Certifying the spin gap of a seven-site cluster with nine bonds in the Hubbard model

The seven sites have one orbital each, and the nine bonds are 1–2–3–4, 5–6–7, 1–3, 1–4, 1–5 and 2–4. The Hamiltonian is H = −t Σ hᵢⱼ + U Σ nᵢ↑nᵢ↓, where hᵢⱼ = Σσ (c†ᵢσ cⱼσ + h.c.) hops along a bond. Here t = 1 and U = 8, so energies are in units of t.

For seven electrons in this finite lattice model, E(S) is the lowest energy with total spin S. Which spin lies lowest, and by how much?

Bounds are rounded outwards (lower ones down, upper ones up, after a tiny safety margin that can shift even round values). Gaps and percentages come from the rounded numbers.

The one-electron levels are −3.098, −1.453, −0.247, 1 (three times) and 1.798, so seven free electrons leave an open shell, with one in the three orbitals at 1. That level is spanned by |2⟩ − |3⟩, |2⟩ − |4⟩ and |1⟩ − |2⟩ − |6⟩ + |7⟩. The odd ring on sites 1, 2 and 4 puts the graph outside Lieb's theorem.

S | multiplets | free electrons | E(S) ≤ (numerical eigenvector)
1/2 | 784 | −8.60 | −2.264
3/2 | 392 | −7.35 | −1.902
5/2 | 48 | −4.90 | −1.242
7/2 | 1 | 0.00 | 0.001

The trial states suggest Δ = E(3/2) − E(1/2) ≈ 0.362, but a positive lower bound on Δ needs a lower bound on E(3/2) above −2.264. We minimize ⟨H⟩ over moments for which ⟨A†B⟩ is a positive semidefinite matrix, and verify the dual solution in interval arithmetic. The sector enters as ⟨A†Z⟩ = 0 for Z = Σnᵢ − 7 and the total Sᶻ − S and S⁺, which annihilate a multiplet's top state. Moments are averaged over the six permutations of the sites that preserve H. Rung 0 draws A and B from 1, cᵢσ, nᵢ, nᵢ↑nᵢ↓, cᵢ↑cᵢ↓ and the spins Sᵢ, and each later rung adds a family, all together with adjoints, spin-rotated images and i ↔ j.

rung | added | moments | seconds | E(1/2) ≥ | E(3/2) ≥ | Δ ≥ | Δ ≤
0 | – | 155 and 155 | 0.1 | −8.157 | −7.306 | −5.042 | 6.255
1 | nᵢ↓cᵢ↑ on the 7 sites | 219 and 219 | 0.2 | −3.319 | −2.689 | −0.425 | 1.417
2 | Sᶻᵢcⱼ↑ + S⁻ᵢcⱼ↓ on the 9 bonds | 425 and 425 | 0.4 | −2.393 | −2.056 | 0.208 | 0.491
3 | Sᶻᵢcₖ↑ + S⁻ᵢcₖ↓ on the 5 pairs i, k two bonds apart | 630 and 630 | 0.8 | −2.352 | −2.001 | 0.263 | 0.450
4 | Sᶻᵢ(nⱼ↓ − ½)cⱼ↑ + S⁻ᵢ(nⱼ↑ − ½)cⱼ↓ on the 9 bonds | 955 and 955 | 2.4 | −2.316 | −1.955 | 0.309 | 0.414
5 | Sᵢ×Sⱼ on the 9 bonds | 973 and 973 | 2.5 | −2.312 | −1.948 | 0.316 | 0.410
6 | nᵢcⱼ↑ on the 9 bonds | 1402 and 1402 | 5.3 | −2.307 | −1.938 | 0.326 | 0.405
7 | c†c and cc on all 21 pairs (the D, Q and G conditions) | 1835 and 1835 | 15 | −2.294 | −1.923 | 0.341 | 0.392
8 | the spin-½ parts of c†cc, one factor per site, on the 9 connected triples | 2983 and 2983 | 48 | −2.282 | −1.913 | 0.351 | 0.380

Rung 2 is the first to prove Δ > 0, and the last bracket is 8.0% as wide as the expected gap. For the other spins, rung 1 without the condition on S⁺ gives E(S) ≥ −1.630 for all S ≥ 5/2. So the ground state is a doublet, and these bounds put every other spin at least 0.351 higher. Here the sectors are small enough for verified Cholesky factorizations of H − E. With the numerical eigenvectors they give −2.2647 ≤ E(1/2) ≤ −2.2646 and −1.9029 ≤ E(3/2) ≤ −1.9028, so 0.3617 ≤ Δ ≤ 0.3619. The differences of each rung's two lower bounds, 0.630, 0.337, 0.351, 0.361, 0.364, 0.369, 0.371 and 0.369 from rung 1 on, are only estimates. At rung 7, a rotation-invariant mixture with only ⟨S²⟩ ≥ 15/4 has 802 moments and gives E(3/2) ≥ −2.055, a loss of 0.132. Keeping Sᶻ = 3/2 but dropping the condition on S⁺ gives −1.924, a loss of 0.001.

Some uncertified moments at rung 8, beside the symmetry-averaged trial states', are:

moment | S = 1/2, optimum | S = 1/2, trial | S = 3/2, optimum | S = 3/2, trial
⟨Sᶻ₁⟩ | −0.141 | −0.140 | −0.198 | −0.244
⟨Sᶻ₂⟩ | 0.118 | 0.113 | 0.399 | 0.428
⟨Sᶻ₅⟩ | 0.203 | 0.220 | 0.315 | 0.345
⟨Sᶻ₆⟩ | −0.108 | −0.112 | −0.115 | −0.171
⟨Sᶻ₇⟩ | 0.193 | 0.192 | 0.300 | 0.286
⟨h₁₂⟩ | 0.337 | 0.331 | 0.553 | 0.585
⟨h₁₅⟩ | 0.691 | 0.674 | 0.513 | 0.487
⟨h₂₃⟩ | 0.416 | 0.415 | 0.078 | 0.033
⟨h₅₆⟩ | 0.536 | 0.520 | 0.594 | 0.588
⟨h₆₇⟩ | 0.772 | 0.779 | 0.677 | 0.734
electrons per orbital at −3.098 | 1.599 | 1.594 | 1.524 | 1.516
electrons per orbital at −1.453 | 1.481 | 1.474 | 1.435 | 1.445
electrons per orbital at −0.247 | 1.175 | 1.170 | 1.024 | 1.015
electrons per orbital at 1.000 | 0.753 | 0.754 | 0.853 | 0.857
electrons per orbital at 1.798 | 0.489 | 0.498 | 0.459 | 0.452

For other values of U the first rungs give these lower bounds on Δ.

U | E(1/2) ≤ | E(3/2) ≤ | difference | rung 1 | rung 2 | rung 3 | rung 4 | rung 5 | rung 6 | rung 7
−8 | −28.304 | −21.481 | 6.823 | 6.146 | 6.440 | 6.490 | 6.597 | 6.603 | 6.663 | 6.740
−2 | −12.812 | −10.479 | 2.333 | 2.166 | 2.242 | 2.255 | 2.289 | 2.289 | 2.309 | 2.324
1 | −6.992 | −6.067 | 0.925 | 0.855 | 0.901 | 0.909 | 0.916 | 0.916 | 0.922 | 0.924
2 | −5.673 | −4.976 | 0.697 | 0.473 | 0.620 | 0.642 | 0.665 | 0.666 | 0.684 | 0.693
4 | −3.881 | −3.396 | 0.485 | −0.107 | 0.316 | 0.359 | 0.411 | 0.415 | 0.443 | 0.465
16 | −1.202 | −0.977 | 0.225 | −0.323 | 0.146 | 0.185 | 0.202 | 0.210 | 0.212 | 0.216